Weighted clusters for the spin-1/2 Heisenberg model in a field on the simplex-decorated quartz net, J = (1, 1, 1, 1), h = 0.6

Spins 1/2 sit on the infinite quartz net with every site replaced by a fully connected group of sites, one for each of its bonds. Its 3D cell has twelve sites (A1 to A12), and A12(−1,−1,0) is A12 shifted by (−1,−1,0) cells. Each cell's 24 bonds form four symmetry classes:
class 1, J₁ = 1: A1–A3, A2–A9, A4–A7, A5–A11, A6–A10, A8–A12 (making dimers)
class 2, J₂ = 1: A1–A12, A2–A4, A3–A8, A5–A6, A7–A9, A10–A11 (making dimers)
class 3, J₃ = 1: A1–A8, A2–A7, A3–A12, A4–A9, A5–A10, A6–A11 (making dimers)
class 4, J₄ = 1: A1–A2, A3–A5, A4–A12(−1,−1,0), A6–A8(0,−1,0), A7–A10(−1,0,−1), A9–A11(0,0,−1) (making dimers)
H = Σ J Sᵢ·Sⱼ − h Σ Sᶻᵢ counts each bond once, with h = 0.6 and ħ = 1. Bound the ground-state energy per site, e.

Bounds are rounded outwards (lower ones down, upper ones up). Unless stated otherwise, gaps and percentages come from the printed numbers.

Let c₁, c₂, c₃, c₄ be the means of ⟨S·S⟩ over each class and m that of ⟨Sᶻ⟩ over the sites. Then e = 0.5 c₁ + 0.5 c₂ + 0.5 c₃ + 0.5 c₄ − 0.6 m. Let each bond take the field 0.15 |J| from each end. One bond splits by its total Sᶻ, with levels −0.75, 0.25, 0.1, 0.4. Term by term, e ≥ −2 × 0.75 = −1.5000.

Any state bounds e from above. These repeat a unit along the given cell vectors, perhaps with commuting or disjoint gates on top, so that interval arithmetic can evaluate them on the infinite lattice.
optimized unit | repeated by | e ≤
twelve unentangled spins | (1,0,0) (0,1,0) (0,0,1) | −0.28 + 10⁻⁶
twelve spins with 24 commuting gates exp(−iθSᶻSᶻ), one a bond, in local axes | (1,0,0) (0,1,0) (0,0,1) | −0.4366
one 16-site and one 8-site cluster | (1,0,0) (0,1,0) (0,0,2) | −0.4218
one 12-site cluster joined by three 4-site gates | (1,0,0) (0,1,0) (0,0,1) | −0.4681

For Anderson's cluster bound, spread one cell's total couplings, 6 for c₁, 6 for c₂, 6 for c₃, 6 for c₄ and −7.2 for m, over the matching terms in a cluster, to make an operator W. Averaged over its symmetry copies, ⟨W⟩ = 12e in the ground state, so e ≥ λ/12 for its lowest eigenvalue λ. The weights can be tuned, and other terms added with weights that cancel over equivalent places, since neither changes that average. These are six of 50 clusters tried with tuned weights, each the best trade-off of bound and simplicity in its size range, except V, picked as a weaker contrast:
I, a class-1 bond with its four neighbours: A1, A3, A8, A12, A2, A5
II, a tetrahedron with its four neighbours: A1, A3, A8, A12, A2, A5, A6(0,1,0), A4(1,1,0)
III, A1 with its four neighbours and five further sites: A1, A3, A12, A8, A2, A9, A4, A7, A5, A4(1,1,0)
IV, A1 with its four neighbours and seven further sites: A1, A3, A12, A8, A2, A9, A4, A7, A5, A4(1,1,0), A6(0,1,0), A12(−1,−1,0)
V, a tetrahedron with its four neighbours and four further sites: A1, A3, A8, A12, A2, A5, A6(0,1,0), A4(1,1,0), A9, A11, A10(0,1,0), A7(1,1,0)
VI, a class-4 bond with its six neighbours and six further sites: A1, A2, A3, A9, A4, A12, A7, A8, A5, A11(0,0,−1), A4(1,1,0), A12(−1,−1,0), A6(0,1,0), A10(−1,0,−1)

The table has certified lower bounds on e, with the number of free weights in brackets. The gap is from a row's best bound to the best trial state's energy, relative to that energy's magnitude, 0.4681.
cluster | sites | bonds by class | equal weights | tuned weights | added pair terms | added three-site terms | gap | seconds
I | 6 | 2+2+2+2 | −0.6098 | −0.5506 (3) | −0.5501 (5) | −0.5494 (9) | 17% | 0.4
II | 8 | 2+2+2+4 | −0.5541 | −0.5355 (1) | none free | none free | 14% | 0.8
III | 10 | 4+4+4+3 | −0.6004 | −0.5292 (20) | −0.5275 (66) | not run | 13% | 2
IV | 12 | 4+4+4+5 | −0.5743 | −0.5213 (24) | −0.5184 (100) | not run | 11% | 22
V | 12 | 6+2+2+4 | −0.7473 | −0.5348 (3) | −0.5341 (7) | −0.5331 (15) | 14% | 6
VI | 14 | 4+4+4+7 | −0.5436 | −0.5163 (12) | −0.5143 (48) | not run | 9.9% | 28
On VI, tuned weights close 36% of the gap from −0.5436 and added pair terms 2.6%. The 10 sites of III beat the 12 of V by 0.0056.

Number the sites of VI from 1 to 14. Each row's terms share its weight evenly.
for | terms | equal weight | mean in a ground state of that W | tuned weight
c₁ | 1–3, 2–4 | 3 | −0.215 | 3.75
c₁ | 5–7, 6–8 | 3 | −0.231 | 2.25
c₂ | 1–6, 2–5 | 3 | −0.129 | 3.75
c₂ | 3–8, 4–7 | 3 | −0.144 | 2.25
c₃ | 1–8, 2–7 | 3 | −0.308 | 3.75
c₃ | 3–6, 4–5 | 3 | −0.325 | 2.25
c₄ | 1–2 | 6/7 | −0.109 | 3.12
c₄ | 3–9, 4–10 | 12/7 | −0.162 | 0.96
c₄ | 5–12, 6–11 | 12/7 | −0.146 | 0.96
c₄ | 7–14, 8–13 | 12/7 | −0.178 | 0.96
m | 1, 2 | −36/35 | 0.141 | −2.49
m | 3, 4 | −36/35 | −0.008 | −1.06
m | 5, 6 | −36/35 | 0.008 | −1.06
m | 7, 8 | −36/35 | −0.025 | −1.06
m | 9, 10 | −36/35 | 0.462 | −0.51
m | 11, 12 | −36/35 | 0.464 | −0.51
m | 13, 14 | −36/35 | 0.459 | −0.51
Equal weights let m be −0.025 on site 7 but 0.464 on the equivalent site 11. Tuning gives these two terms the weights −0.53 and −0.26, and both means become 0.036 in a mixture of the tuned W's lowest states. For total Sᶻ = −2, −1, 0, 1, 2, W's lowest levels are −5.0704, −5.6345, −6.1959, −6.1736, −6.1840, and no other sector goes below the least of them. With these rounded weights, interval Cholesky factorization proves W ≥ −6.1960, so e ≥ −0.5164. The table's −0.5163 comes from a separate certificate, with the weights tuned to seven decimals.

That optimum still tells apart operators that the lattice makes equivalent. Added terms equalize the sets (a), (b) and (c) in turn, each the best of up to four tried, using three of the 36 further free weights.
set | added terms | mean just before its turn | weight
(a) | SˣSˣ + SʸSʸ on 1–10, 2–9 | −0.060 | 0.213
(a) | SˣSˣ + SʸSʸ on 11–13, 12–14 | −0.087 | −0.213
(b) | SˣSˣ + SʸSʸ on 1–14, 2–13 | −0.061 | 0.213
(b) | SˣSˣ + SʸSʸ on 9–11, 10–12 | −0.094 | −0.213
(c) | SˣSˣ + SʸSʸ on 1–12, 2–11 | −0.064 | 0.213
(c) | SˣSˣ + SʸSʸ on 9–13, 10–14 | −0.103 | −0.213
The 17 earlier weights are now 3.659, 2.341, 3.659, 2.341, 3.659, 2.341, 3.085, 0.971, 0.972, 0.972, −2.569, −1.055, −1.056, −1.056, −0.488, −0.488, −0.488. With this rounding, W ≥ −6.1837, so e ≥ −0.5154, a gain of 0.001. With unrounded weights, the three steps bring 22%, 37% and 41% of the gain. The table's −0.5143 comes from a separate certificate, with all 48 free weights tuned to seven decimals.

The best lower bound is the table's entry for VI with added pair terms, whose certificate isn't printed. So −0.5143 ≤ e ≤ −0.4681, which is 0.1881 to 0.2343 below the unentangled state's −0.28. Diagonalizing 12 sites with periods (1,0,0) (0,1,0) (0,0,1) gives an uncertified −0.5135.
uncertified mean | optimum of cluster VI | best trial state | difference × coefficient in e
c₁ | −0.1596 | −0.2908 | −0.0656
c₂ | −0.1595 | 0.1262 | 0.1429
c₃ | −0.1597 | −0.2439 | −0.0421
c₄ | −0.5069 | −0.4575 | 0.0247
m | 0.0357 | 0.0586 | −0.0137
The last column adds up to 0.0462, which is cluster VI's gap.

Retuning cluster IV, without added terms, at other values of h gives these bounds, beside some of its uncertified means:
h | e ≥ | m
0 | −0.5093 | 0.00
0.2 | −0.5106 | 0.01
0.4 | −0.5142 | 0.03
0.8 | −0.5325 | 0.07
1 | −0.5476 | 0.09
1.4 | −0.5908 | 0.13
Used as a trial state at another h, the original ground state has energy e + (−m)(h − 0.6), which can't be below that row's bound. Since e ≤ −0.4681, h = 1.4 gives m ≤ (−0.5908 + 0.4681)/(−0.8) ≤ 0.154 and h = 0 gives m ≥ (−0.5093 + 0.4681)/0.6 ≥ −0.069.